Casimir bounds for Ni₁₃Cr₂ as a 15-site fragment of the simple cubic lattice

Sites 1, 15 are Cr³⁺ (s = 3/2); sites 2…14 are Ni²⁺ (s = 1). H = Σ J Sᵢ·Sⱼ over 22 bonds (model values, cm⁻¹):
J = 16 on 1–2, 1–5, 11–15, 14–15
J = 8 on 2–3, 2–4, 2–8, 3–9, 4–11, 5–6, 5–8, 5–12, 6–9, 7–8, 7–10, 7–13, 8–9, 8–11, 8–14, 10–11, 12–14, 13–14
Bound E₀, the lowest of its 2.6×10⁷ energies, by splitting H into solvable pieces.

Bounds, including those in the coupled state's steps, are rounded outwards (lower ones down, upper ones up). Gaps, the slack and its shares come from the printed numbers.

If H is a sum of pieces, E₀ is at least the sum of their lowest eigenvalues. S(A) sums the spins on the sites A, so S(A)² = Σ s(s+1) + 2Σ Sᵢ·Sⱼ. Two such spins of sizes a and b, coupled to c (written a ⊗ b → c), have S(A)·S(B) = [c(c+1) − a(a+1) − b(b+1)]/2. Images are under the 4 symmetries generated by (2 5)(3 6)(4 12)(10 13)(11 14) and (1 15)(2 11)(3 10)(5 14)(6 13)(7 9).

Minimizing each bond, E₀ ≥ −4×16×1×(3/2 + 1) − 18×8×1×(1 + 1) = −448. That would need S₈·S(2,5,7,9,11,14) = −6×2 = −12, below its minimum −7.

A star is a site with some of its neighbours. A linear program shares the couplings among stars:
  8 S₂·S(1,3,4,8) ≥ −8×1×(9/2 + 1) = −44; likewise S₅·S(1,6,8,12), S₁₁·S(4,8,10,15) and S₁₄·S(8,12,13,15)
  8 S₇·S(8,10,13) ≥ −8×1×(3 + 1) = −32; likewise S₉·S(3,6,8)
  8 S₁·S(2,5) ≥ −8×(3/2)×(2 + 1) = −36; likewise S₁₅·S(11,14)
Pairs in several pieces get their full J: 2×8 = 16 on 1–2 (and pairs equivalent by symmetry). So E₀ ≥ −4×44 − 2×32 − 2×36 = −312. Bicliques such as S(1,8)·S(2,5) gain nothing.

Any state's mean energy bounds E₀ from above. A collinear state with 2, 5, 7, 9, 11, 14 down satisfies every bond and gives −4×24 − 18×8 = −240. In a coupled state Sᵢ acts as gᵢS(A) (projection theorem), with g = 1 at first. Joining A to B adds the energy K times the product S(A)·S(B), where K = Σ J gᵢgⱼ over the bonds between them:
  Align S(2,5) to 2: g = 1/2.
  Align S(3,6) to 2: g = 1/2.
  Align S(8,12,13,15) to 9/2: g = 2/9 for s = 1 and 1/3 for s = 3/2.
  S(8,12,13,15) with S₁₄, 9/2 ⊗ 1 → 7/2: product (15.75 − 24.75 − 2)/2 = −5.5, K = 3×8×(2/9) + 16×(1/3) = 32/3, energy −176/3; g scales by (24.75 − 5.5)/15.75 = 11/9 and −2/9.
  S(8,12,13,14,15) with S₁₀, 7/2 ⊗ 1 → 9/2: product (24.75 − 15.75 − 2)/2 = 3.5, K = 0, energy 0; g scales by (15.75 + 3.5)/24.75 = 7/9 and 2/9.
  S₇ with S(8,10,12,13,14,15), 1 ⊗ 9/2 → 7/2: product (15.75 − 2 − 24.75)/2 = −5.5, K = 2×8×(154/729) + 8×(2/9) = 3760/729, energy < −28.367; g scales by (2 − 5.5)/15.75 = −2/9 and 11/9.
  S₄ with S(7,8,10,12,13,14,15), 1 ⊗ 7/2 → 9/2: product (24.75 − 2 − 15.75)/2 = 3.5, K = 0, energy 0; g scales by (2 + 3.5)/24.75 = 2/9 and 7/9.
  S(4,7,8,10,12,13,14,15) with S₁₁, 9/2 ⊗ 1 → 7/2: product (15.75 − 24.75 − 2)/2 = −5.5, K = 8×(2/9) + 8×(11858/59049) + 8×(154/729) + 16×(5929/19683) > 9.8938, energy < −54.415; g scales by (24.75 − 5.5)/15.75 = 11/9 and −2/9.
  S(3,6) with S(4,7,8,10…15), 2 ⊗ 7/2 → 11/2: product (35.75 − 6 − 15.75)/2 = 7, K = 0, energy 0; g scales by (6 + 7)/35.75 = 4/11 and 7/11.
  S(3,4,6,7,8,10…15) with S₉, 11/2 ⊗ 1 → 9/2: product (24.75 − 35.75 − 2)/2 = −6.5, K = 2×8×(2/11) + 8×(83006/531441) > 4.1586, energy < −27.030; g scales by (35.75 − 6.5)/24.75 = 13/11 and −2/11.
  S₁ with S(3,4,6…15), 3/2 ⊗ 9/2 → 6: product (42 − 3.75 − 24.75)/2 = 6.75, K = 0, energy 0; g scales by (3.75 + 6.75)/42 = 1/4 and 3/4.
  S(1,3,4,6…15) with S(2,5), 6 ⊗ 2 → 4: product (20 − 42 − 6)/2 = −14, K = 2×16×(1/4)×(1/2) + 2×8×(39/242)×(1/2) + 8×(91/594)×(1/2) + 3×8×(49049/354294)×(1/2) > 7.56334, energy < −105.886.
So E₀ ≤ −176/3 − 28.367 − 54.415 − 27.030 − 105.886 < −274.36, with S = 4.

method | certified E₀ | relative gap to −293.16
22 bonds | ≥ −448.00 | 53%
+ 117 stars | ≥ −312.00 | 6.4%
+ 8 bicliques | ≥ −312.00 | 6.4%
+ mixtures of S(A)², S(B)², S(A)·S(B) on pairs, ≤ 6 connected sites, stars or bicliques (0.8 s) | ≥ −312.00 | 6.4%
SDP, ⟨O†O⟩ ≥ 0 for O linear in the spins (34 moments, <0.1 s) | ≥ −463.28 | 58%
SDP, O quadratic (1509 moments, 4 s) | ≥ −294.63 | 0.50%
collinear | ≤ −240.00 | 18%
coupled | ≤ −274.36 | 6.4%
matrix-product state (80 multiplets kept, S = 4, 2 s) | ≤ −293.16 | 0

Uncertified ⟨Sᵢ·Sⱼ⟩, averaged over images, in the matrix-product state (coupled state in brackets): −2.02 (−1.75) on 1–2, −1.09 (−1.16) on 2–3, −1.10 (−1.12) on 2–4, −1.02 (−1.07) on 2–8, −1.36 (−1.19) on 3–9, −1.09 (−1.09) on 7–8. The last split's slack, −293.16 + 312 = 18.84, divides among its pieces by how far their means in that state (from unrounded correlations) exceed their minima:
piece | mean | minimum | share with images
8 S₂·S(1,3,4,8) | −41.86 | −44 | 45%
8 S₁·S(2,5) | −32.3 | −36 | 39%
8 S₇·S(8,10,13) | −30.56 | −32 | 15%
Rounding makes the shares total 99%.